Three different atoms in a one-dimensional trap

Atoms A, B and C of masses 1, 6 and 1 move on a continuous line, each in a harmonic trap with ħ = ω = 1. Pairs repel by gδ(x − x′), with g(AB) = 3, g(AC) = 0.5 and g(BC) = 10. E is the second level of odd parity of the internal motion, without the centre of mass's ½.

Bounds are rounded outwards (lower ones down, upper ones up). Gaps come from the printed numbers.

In mass-scaled coordinates this is a plane oscillator, where a pair of reduced mass μ makes a δ line of strength γ = g√μ: 3√(6/7) = 2.7775 for AB, 0.5√(1/2) = 0.35355 for AC and 10√(6/7) = 9.2582 for BC. Each ordering fills a wedge of angle φ, with cos²φ = (6/7) × (1/2)/1² = 3/7 (49.11°) for BAC, cos²φ = (6/7) × (6/7)/6² = 1/49 (81.79°) for ABC and cos²φ = (1/2) × (6/7)/1² = 3/7 (49.11°) for ACB. Free levels are 2, 2, 4, 4, 4, 4, 6, 6, …, and hard cores on all three pairs give 1 + 180°/49.11° in BAC, so 2 ≤ E ≤ 4.666.

In the free states with (1, 0) and (0, 1) quanta along and across AB, √π V = 2.7775 × [[1, 0], [0, 0]] + 0.35355 × [[3/7, 0.4949], [0.4949, 4/7]] + 9.2582 × [[1/49, −0.1414], [−0.1414, 48/49]] ≈ [[3.118, −1.134], [−1.134, 9.271]], with eigenvalues 2.916 and 9.473, so first order estimates 2 + 9.473/√π = 7.345, beyond even the hard-core value.

Weinstein weakens each line by letting it act on only n Hermite modes. With G their free resolvent, each negative eigenvalue of 1/γ + G(ε) is a level lifted above ε. Take ε = 3.01 and the mode x exp(−x²/2), which leaves 1.51 for the motion across. On one line G = Γ(−0.505)/2Γ(−0.005) = 0.0088. Between lines whose directions differ by θ, √π G = Σⱼ C(2j, j) 4⁻ʲ cos²ʲ⁻¹θ (cos²θ − 2j sin²θ)/(2j + 2 − ε):
AB and AC, θ = 49.11°: √(3/7) × [−1/1.01 − (5/14)/0.99 − (117/392)/2.99 − (135/784)/4.99 − 0.0892/6.99 + …], so the whole series gives G = −0.5562
AB and BC, θ = 81.79°: √(1/49) × [−1/1.01 − (95/98)/0.99 − (573/19208)/2.99 − 0.000762/4.99 − 1.82×10⁻⁵/6.99 + …], so G = −0.1595
AC and BC, θ = 180° − 49.11°: −√(3/7) × [−1/1.01 − (5/14)/0.99 − (117/392)/2.99 − (135/784)/4.99 − 0.0892/6.99 + …], so G = 0.5562.
On AB, AC and BC, 1/γ + G = [[0.3600 + 0.0088, −0.5562, −0.1595], [−0.5562, 2.8284 + 0.0088, 0.5562], [−0.1595, 0.5562, 0.1080 + 0.0088]], with eigenvalues −0.0019, 0.255 and 3.07. Of two free levels under 3.01, one can stay, so E ≥ 3.01. At 3.06, [[0.412, −0.547, −0.160], [−0.547, 2.881, 0.547], [−0.160, 0.547, 0.160]] lifts zero of two, too few.

Rayleigh–Ritz with polynomials in each wedge's polar coordinates gives upper bounds. Gaps are relative to the shift from 2, about 1.03.
n | trial functions | lower | upper | gap | time
1 | 6 | 3.01 | 3.45 | 43% | 90 ms
2 | 18 | 3.0251 | 3.0319 | 0.66% | 0.10 s
4 | 60 | 3.02617 | 3.02633 | 0.016% | 0.095 s
8 | 126 | 3.026292 | 3.026314 | 0.0021% | 0.17 s
16 | 270 | 3.0263101 | 3.0263138 | 0.00036% | 0.29 s
32 | 432 | 3.02631311 | 3.02631375 | 6.2×10⁻⁵% | 0.63 s
So 3.02631311 ≤ E ≤ 3.02631375. Eight modes give 3.019 without AB (whose trial ⟨V⟩ is 0.009), 2.969 without AC (whose trial ⟨V⟩ is 0.092) and 2.797 without BC (whose trial ⟨V⟩ is 0.115).

The same methods enclose the other low levels of this symmetry.
level | free | bounds (lower at n = 8) | all cores hard
lowest | 2 | [2.797257, 2.797276] | 1 + 180°/81.79° ≈ 3.201 in ABC
third | 4 | [4.416275, 4.416279] | 1 + 180°/49.11° ≈ 4.665 in ACB
fourth | 4 | [4.732062, 4.732121] | 3 + 180°/81.79° ≈ 5.201 in ABC
fifth | 4 | [4.988261, 4.988340] | 1 + 360°/81.79° ≈ 5.402 in ABC
sixth | 4 | [5.081083, 5.081086] | 3 + 180°/49.11° ≈ 6.665 in BAC

Scaling all couplings:
g(AB), g(AC), g(BC) | lower at n = 16 | upper
0.3, 0.05, 1 | 2.3879898 | 2.3879900
1.5, 0.25, 5 | 2.8649647 | 2.8649665
6, 1, 20 | 3.2117382 | 3.2117469
30, 5, 100 | 4.0441201 | 4.0441287